3-state Potts model on the stuffed kagome lattice, with J₁, J₁′, J₂, J₂′ and J₃

The infinite stuffed kagome lattice consists of the integer points (x, y), of type A where x and y are both even and B elsewhere, with metric R² = x² + xy + y². Each site has one of 3 colours s, and H = Σ J δ(sᵢ, sⱼ), counting each pair once, with couplings labelled by symmetry class.

class | R² | example | pairs per site
1 | 1 | (0,0) to (1,0), A–B | 3/2
1′ | 1 | (1,0) to (0,1), B–B | 3/2
2 | 3 | (0,0) to (1,1), A–B | 3/2
2′ | 3 | (−1,0) to (0,1), B–B | 3/2
3 | 4 | (0,1) to (2,1), B–B, ends share no class-1 neighbours | 3/2

Bound the ground-state energy per site, E₀, for (J₁, J₁′, J₂, J₂′, J₃) = (−20, 3, 4, 6, 3), (−3, 3, −1, −1, 2), (8, 7, 2, 2, 1) and (6, 3, 1, 2, 1).

With spatial averages P = ⟨δ(sᵢ, sⱼ)⟩, the energy per site is E = (3/2)J₁P₁ + (3/2)J₁′P₁′ + (3/2)J₂P₂ + (3/2)J₂′P₂′ + (3/2)J₃P₃. An inequality that holds in every state of a small cluster can be averaged over all the cluster's symmetry images. That makes it a linear constraint on these moments in any configuration, periodic or not. Below, a, b, c, … are the values on a cluster's sites, in order, and brackets give the classes of their pairs. Each step adds a constraint that the last optimum violates, and minimizes E again. The steps were picked from a wider search, with the final certificate known.

For (−20, 3, 4, 6, 3), E = −30P₁ + (9/2)P₁′ + 6P₂ + 9P₂′ + (9/2)P₃. Term by term, E ≥ −30 at the moments (P₁, P₁′, P₂, P₂′, P₃) = (1, 0, 0, 0, 0).
On the triangle a (−1,0), b (0,0), c (0,1) [ab, bc in class 1; ac in 2′], weights 1, −1, 1 give ⟨Σ N²⟩ = 3 − 4P₁ + 2P₂′ ≥ 1, or L₁ = 1 − 2P₁ + P₂′ ≥ 0. Here N is the total weight of the sites of one colour, and 3 integers with a given sum have the least Σ N² when as equal as possible. It was −1 at the last optimum; now linear programming gives E ≥ −21 at (1, 0, 0, 1, 0).
On the equilateral triangle a (0,0), b (1,0), c (0,1) [ab, ac in 1; bc in 1′], weights −1, 1, 1 give ⟨Σ N²⟩ = 3 − 4P₁ + 2P₁′ ≥ 1, or L₂ = 1 − 2P₁ + P₁′ ≥ 0. It was −1; now E ≥ −33/2 at (1, 1, 0, 1, 0).
On (0,0), (1,0), (1,1) [ab in 1; bc in 1′; ac in 2], weights 1, −1, 1 give ⟨Σ N²⟩ = 3 − 2P₁ − 2P₁′ + 2P₂ ≥ 1, or L₃ = 1 − P₁ − P₁′ + P₂ ≥ 0. It was −1; now E ≥ −31/2 at (2/3, 1/3, 0, 1/3, 0).
On (0,0), (1,0), (2,0) [ab, bc in 1; ac in a further class 3′, with R² = 4], weights 1, −1, 1 give ⟨Σ N²⟩ = 3 − 4P₁ + 2P₃′ ≥ 1, or 1 − 2P₁ + P₃′ ≥ 0. On a (1,−1), b (0,0), c (2,0), d (0,1) [ab, bd in 1; ac, cd in 2; ad in 2′; bc in 3′], weights 1, −1, 1, 1 give ⟨Σ N²⟩ = 4 − 4P₁ + 4P₂ + 2P₂′ − 2P₃′ ≥ 1+1, or 1 − 2P₁ + 2P₂ + P₂′ − P₃′ ≥ 0. Adding these two cancels P₃′ and leaves L₄ = 2 − 4P₁ + 2P₂ + P₂′ ≥ 0. It was −1/3; now E ≥ −15 at (1/2, 0, 0, 0, 0).
On the rhombus a (0,0), b (1,0), c (−1,1), d (0,1) [ab, ac, ad in 1; bd, cd in 1′; bc in 2′], weights −1, 1, 1, 1 give ⟨Σ N²⟩ = 4 − 6P₁ + 4P₁′ + 2P₂′ ≥ 1+1, or L₅ = 1 − 3P₁ + 2P₁′ + P₂′ ≥ 0. It was −1/2; now E ≥ −29/2 at (2/3, 1/3, 1/6, 1/3, 0).
The certificate is E + 29/2 = 5L₁ + (5/2)L₂ + 3L₄ + L₅ + (9/2)P₃, in which no term is negative. From above, a search of periodic cells suggests colour 1 at (−1,−1), (0,−1), (−1,0), (0,0), (1,0), (3,0), (4,0), (0,1), (3,1), (0,3), (1,3), (0,4); colour 2 at (1,−1), (4,−1), (−1,1), (4,1), (4,2), (3,3), (4,3), (−1,4), (1,4), (2,4), (3,4), (4,4); otherwise colour 3, with periods (6,0), (0,6) (36-site 3×3 cell). Per cell 36 of 54, 18 of 54, 9 of 54, 18 of 54 and 0 of 54 pairs are alike, which matches the optimum, so E₀ = −29/2.
Relative to the ordering energy (a uniformly random configuration’s energy minus this one’s), −2 + 29/2 = 25/2, the gap went 124%, 52%, 16%, 8.0%, 4.0%, 0, and dropping one constraint reopens it to 40% (L₁), 10% (L₂), 8.0% (L₄) or 4.0% (L₅). The simpler choice of colour 1 at (0,0), (1,0), (3,0), (0,1), (3,1), (0,3), (1,3); otherwise colour 2, with periods (4,0), (0,4) (16-site 2×2 cell) has moments (3/4, 1/2, 1/4, 1/2, 0), so the certificate's nonzero term is L₅ = 1/4, and it lies 1/4 above the lower bound.

For (−3, 3, −1, −1, 2), E = −(9/2)P₁ + (9/2)P₁′ − (3/2)P₂ − (3/2)P₂′ + 3P₃. With L₁ to L₅, E ≥ −21/4 at (1/2, 0, 1, 1, 0).
On the sites of L₃, weights −1, 1, 1 give ⟨Σ N²⟩ = 3 − 2P₁ + 2P₁′ − 2P₂ ≥ 1, or L₆ = 1 − P₁ + P₁′ − P₂ ≥ 0. It was −1/2; now E ≥ −9/2 at (1/2, 0, 1/2, 1, 0).
On a (2,−1), b (0,0), c (1,0), d (0,1) [bc, bd in 1; ac, cd in 1′; ab in 2; ad in 3], weights 1, −1, 1, 1 give ⟨Σ N²⟩ = 4 − 4P₁ + 4P₁′ − 2P₂ + 2P₃ ≥ 1+1, or L₇ = 1 − 2P₁ + 2P₁′ − P₂ + P₃ ≥ 0. It was −1/2; now E ≥ −15/4 at (1/2, 0, 0, 1, 0).
The certificate is E + 15/4 = (3/4)L₂ + (3/2)L₇ + (3/4)P₁′ + (3/2)(1 − P₂′) + (3/2)P₃. Take colour 1 at (1,0), (2,1), (1,3); colour 2 at (0,0), (0,1), (3,1), (1,2); otherwise colour 3, with periods (2,2), (−2,4) (12-site √3×√3 cell). Per cell 9 of 18, 0 of 18, 0 of 18, 18 of 18 and 0 of 18 pairs are alike, which matches the optimum, so E₀ = −15/4.
Relative to the ordering energy, 15/4, the gap went 40%, 20%, 0, and dropping one constraint reopens it to 20% (L₇). Dropping just L₂ costs nothing. In this structure (0,2), (0,4) and (0,0) and their periodic copies can each change at no cost, and no two share a term, so the residual entropy is at least (1/4) ln 2 per site.

For (8, 7, 2, 2, 1), E = 12P₁ + (21/2)P₁′ + 3P₂ + 3P₂′ + (3/2)P₃. With L₁ to L₇, E ≥ 0 at (0, 0, 0, 0, 0).
On the sites of L₅, unit weights give ⟨Σ N²⟩ = 4 + 6P₁ + 4P₁′ + 2P₂′ ≥ 4+1+1, or L₈ = −1 + 3P₁ + 2P₁′ + P₂′ ≥ 0. It was −1; now E ≥ 3 at (0, 0, 0, 1, 0).
On the sites of L₇, unit weights give ⟨Σ N²⟩ = 4 + 4P₁ + 4P₁′ + 2P₂ + 2P₃ ≥ 4+1+1, or L₉ = −1 + 2P₁ + 2P₁′ + P₂ + P₃ ≥ 0. It was −1; now E ≥ 9/2 at (0, 0, 0, 1, 1).
On the rhombus a (0,0), b (1,0), c (0,1), d (1,1) [ab, ac in 1; bc, bd, cd in 1′; ad in 2], unit weights give ⟨Σ N²⟩ = 4 + 4P₁ + 6P₁′ + 2P₂ ≥ 4+1+1, or L₁₀ = −1 + 2P₁ + 3P₁′ + P₂ ≥ 0. It was −1; now E ≥ 24/5 at (1/5, 1/5, 0, 0, 1/5).
On the centred triangle a (1,−1), b (−1,0), c (0,0), d (0,1) [ac, bc, cd in 1; ab, ad, bd in 2′], unit weights give ⟨Σ N²⟩ = 4 + 6P₁ + 6P₂′ ≥ 4+1+1, or L₁₁ = −1 + 3P₁ + 3P₂′ ≥ 0. It was −2/5; now E ≥ 5 at (0, 1/3, 0, 1/3, 1/3).
On a (1,0), b (2,0), c (0,1), d (1,1), e (2,1), f (1,2) [ab, bd, be in 1; ac, ad, cd, de, df, ef in 1′; bc, bf in 2; ae, cf in 2′; af, ce in 3], weights 1, 2, 1, 1, 1, 1 give ⟨Σ N²⟩ = 9 + 12P₁ + 12P₁′ + 8P₂ + 4P₂′ + 4P₃ ≥ 9+4+4, or L₁₂ = −2 + 3P₁ + 3P₁′ + 2P₂ + P₂′ + P₃ ≥ 0. It was −1/3; now E ≥ 21/4 at (0, 1/4, 1/4, 1/2, 1/4).
On the centred hexagon a (1,0), b (2,0), c (0,1), d (1,1), e (2,1), f (0,2), g (1,2), with [ab] for δ(a, b), add these lines, whose means follow the arrows:
  2([ab] + [bd] + [be] + [cf] + [df] + [fg]) → 12P₁
  2([ac] + [ad] + [cd] + [de] + [dg] + [eg]) → 12P₁′
  [af] + [bc] + [bg] + [ef] → 4P₂
  [ae] + [cg] → 2P₂′
  [ag] + [ce] → 2P₃
Over 3⁷ states the least sum is 6, so L₁₃ = −3 + 6P₁ + 6P₁′ + 2P₂ + P₂′ + P₃ ≥ 0. It was −1/4; now E ≥ 11/2 at (0, 1/3, 0, 1/3, 2/3).
The certificate is E − 11/2 = (3/2)L₈ + (1/2)L₁₂ + L₁₃. Take colour 1 at (0,0), (0,2); colour 2 at (1,0), (0,1), (0,3); otherwise colour 3, with periods (2,0), (−2,4) (8-site cell). Per cell 0 of 12, 4 of 12, 0 of 12, 4 of 12 and 8 of 12 pairs are alike, which matches the optimum, so E₀ = 11/2.
Relative to the ordering energy, 10 − 11/2 = 9/2, the gap went 122%, 56%, 22%, 16%, 11%, 5.6%, 0, and dropping one constraint reopens it to 11% (L₈) or 5.6% (L₁₃). Dropping just L₁₂ costs nothing. For general couplings the multipliers are (3J₂′ − 3J₃)/2 on L₈, (3J₂ − 6J₃)/2 on L₁₀, (3J₂ + 2J₂′ − J₁′ − 2J₃)/2 on L₁₂, (J₁′ − 3J₂ − 2J₂′ + 5J₃)/2 on L₁₃ and (3J₁ − 3J₁′ + 3J₂ − 3J₂′ − 3J₃)/2 on P₁. Varying J₁′ alone, the proof holds for 5 ≤ J₁′ ≤ 7.

For (6, 3, 1, 2, 1), E = 9P₁ + (9/2)P₁′ + (3/2)P₂ + 3P₂′ + (3/2)P₃. With L₁ to L₁₃, E ≥ 3 at (0, 1/3, 1/3, 1/3, 0).
On a (1,−1), b (0,0), c (2,0), d (0,1) [ab, bd in 1; ac, cd in 2; ad in 2′; bc in 3′], weights 1, 1, −1, 1 give ⟨Σ N²⟩ = 4 + 4P₁ − 4P₂ + 2P₂′ − 2P₃′ ≥ 1+1, or 1 + 2P₁ − 2P₂ + P₂′ − P₃′ ≥ 0. On the centred hexagon a (1,0), b (2,0), c (0,1), d (1,1), e (2,1), f (0,2), g (1,2) [ab, bd, be, cf, df, fg in 1; ac, ad, cd, de, dg, eg in 1′; af, bc, bg, ef in 2; ae, cg in 2′; ag, ce in 3; bf in 3′], unit weights give ⟨Σ N²⟩ = 7 + 12P₁ + 12P₁′ + 8P₂ + 4P₂′ + 4P₃ + 2P₃′ ≥ 9+4+4, or −5 + 6P₁ + 6P₁′ + 4P₂ + 2P₂′ + 2P₃ + P₃′ ≥ 0. Adding these two cancels P₃′ and leaves L₁₄ = −4 + 8P₁ + 6P₁′ + 2P₂ + 3P₂′ + 2P₃ ≥ 0. It was −1/3; now E ≥ 13/4 at (0, 1/3, 1/6, 1/3, 1/3).
The certificate is E − 13/4 = (1/4)L₁₁ + (3/4)L₁₄ + (9/4)P₁. Take colour 1 at (−1,−1), (4,−1), (0,0), (2,0), (3,1), (4,1), (−1,2), (1,2), (3,2), (1,3), (4,3), (2,4); colour 2 at (0,−1), (3,−1), (4,0), (0,1), (1,1), (2,2), (4,2), (−1,3), (0,3), (−1,4), (1,4), (3,4); otherwise colour 3, with periods (6,0), (0,6) (36-site 3×3 cell). Per cell 0 of 54, 18 of 54, 27 of 54, 18 of 54 and 0 of 54 pairs are alike, and the moments are (0, 1/3, 1/2, 1/3, 0), so E₀ = 13/4.
Relative to the ordering energy, 13/2 − 13/4 = 13/4, the gap went 7.7%, 0, and dropping one constraint reopens it to 7.7% (L₁₁) or 7.7% (L₁₄). The simpler choice of colour 1 at (0,0), (2,1), (0,2), (2,3); colour 2 at (1,0), (3,0), (0,1), (1,1), (2,2), (3,3); otherwise colour 3, with periods (4,0), (0,4) (16-site 2×2 cell) has moments (0, 1/3, 7/12, 1/3, 0), so the certificate's nonzero term is L₁₄ = 1/6, and it lies (3/4)·(1/6) = 1/8 above the lower bound.

The searches whose results were kept took 0.3 s.